Casimir inequalities for a spin-(3/2, ½, 1) Heisenberg strip with three sites, one square and one pendant spin per cell

Each cell n ∈ ℤ has spins aₙ, bₙ and cₙ of lengths 3/2, ½ and 1 (ħ = 1), and

H = Σₙ [aₙ·bₙ + aₙ·aₙ₊₁ + bₙ·cₙ + bₙ·bₙ₊₁].

Bound the ground-state energy per cell, e, in exact rationals by adding angular momenta.

Bounds and percentage ranges are rounded outwards (lower ends down, upper ends up), but a fraction's decimal after ≈ is rounded to the nearest. The gap and percentages come from the printed bounds.

Averaged over n, let x = ⟨aₙ·bₙ⟩, y = ⟨aₙ·aₙ₊₁⟩, z = ⟨bₙ·cₙ⟩ and u = ⟨bₙ·bₙ₊₁⟩, so that e = x + y + z + u. A block here is two groups of spins, with one coupling inside each and one between them. The pairs in a group of total length A add up to [A(A + 1) − Σs(s + 1)]/2, and groups of lengths A ≥ B have a scalar product in [−B(A + 1), AB]. A block's lowest level is a linear inequality on the means, and a linear program combines these.

Single bonds give x ≥ −5/4, y ≥ −15/4, z ≥ −1 and u ≥ −3/4, so e ≥ −5/4 − 15/4 − 1 − 3/4 = −27/4 = −6.75.

Blocks of three spins:
- b₁·(a₁ + c₁) ≥ −½×(5/2 + 1), so x + z ≥ −7/4 (the last optimum had −9/4).
- b₂·(b₁ + a₂) ≥ −½×(2 + 1), so x + u ≥ −3/2 (was −2).
- a₂·(a₁ + a₃) ≥ −3/2×(3 + 1), so y ≥ −3 (was −15/4).
- b₁·(c₁ + b₂) ≥ −½×(3/2 + 1), so z + u ≥ −5/4 (was −7/4).
Then e = (1/2)(x + z) + (1/2)(x + u) + y + (1/2)(z + u) ≥ −7/8 − 3/4 − 3 − 5/8 = −21/4 = −5.25. An optimal point is x = −1, y = −3, z = −3/4, u = −1/2.

Blocks of four spins:
- b₁·(a₁ + c₁ + b₂) ≥ −½×(3 + 1), so x + z + u ≥ −2 (was −9/4).
Then e = (x + z + u) + y ≥ −2 − 3 = −5. An optimal point is x = −3/4, y = −3, z = −1, u = −1/4. Such blocks of five or six gain nothing in x, y, z and u alone.

All two-group blocks of up to six among seven consecutive spins (ordered a₁, b₁, c₁, a₂, …), with 15 unknowns, stay at −5.

From above, take products of blocks in which two groups at full length are coupled to their least total spin. The projection theorem gives the moments, and a bond between blocks has their product. Periods of 1, 2 and 3 cells were searched.
- Single spins, repeated every two cells: point a₁, c₁, b₂ up and b₁, a₂, c₂ down. Then x = −3/4, y = −9/4, z = −1/2 and u = −1/4, so e ≤ −15/4 = −3.75.
- Pairs: nothing lower was found.
- Up to five spins, repeated every two cells: couple b₁ + a₂ + c₂ (spin 3) with b₂ to total spin 5/2, pointing down, so that ⟨b₁·b₂⟩ = −1/3, ⟨a₂·b₂⟩ = −1, ⟨b₂·c₂⟩ = −2/3, ⟨bᶻ₁⟩ = −10/21, ⟨aᶻ₂⟩ = −10/7, ⟨cᶻ₂⟩ = −20/21 and ⟨bᶻ₂⟩ = 5/14; point a₁, c₁ up. Then x = (−5/7 − 1)/2 = −6/7, y = −15/7, z = (−10/21 − 2/3)/2 = −4/7 and u = (−1/3 − 25/147)/2 = −37/147, so e ≤ −562/147 ≈ −3.8231.

Numerically, locally translation-invariant density matrices on 8 spins certify e ≥ −4.743 (2 s for the best cluster tried), and a matrix-product state of bond dimension 32 certifies e ≤ −4.561 (1 s). The gap between the rational bounds −5 and −562/147 is 1.18, about 26% of |e| ≈ 4.561. By the numerical bounds, the rational lower bound's own error is 21 to 38% of that gap.

The matrix-product state has x = −0.847, y = −2.719, z = −0.739 and u = −0.257 (uncertified). Its excess over −5, which includes its own error, is the sum of each inequality's slack times its multiplier:

inequality | slack | multiplier | product
x + z + u ≥ −2 | 0.157 | 1 | 0.157
y ≥ −3 | 0.281 | 1 | 0.281

These products, from the rounded means, add up to 0.438.

With coupling J on the u bonds, e = x + y + z + Ju. Other blocks then matter too:
- a₂·(a₁ + b₂ + a₃) ≥ −3/2×(7/2 + 1), so x + 2y ≥ −27/4.
- b₂·(b₁ + c₂ + b₃) ≥ −½×(2 + 1), so z + 2u ≥ −3/2.
- b₂·(b₁ + a₂ + c₂ + b₃) ≥ −½×(7/2 + 1), so x + z + 2u ≥ −9/4.
- b₂·(b₁ + b₃) ≥ −½×(1 + 1), so u ≥ −1/2.

J | optimal x, y, z, u | e ≥
0 to 2 | −3/4, −3, −1, −1/4 | −19/4 − (1/4)J
2 to 4 | −3/4, −3, −1/2, −1/2 | −17/4 − (1/2)J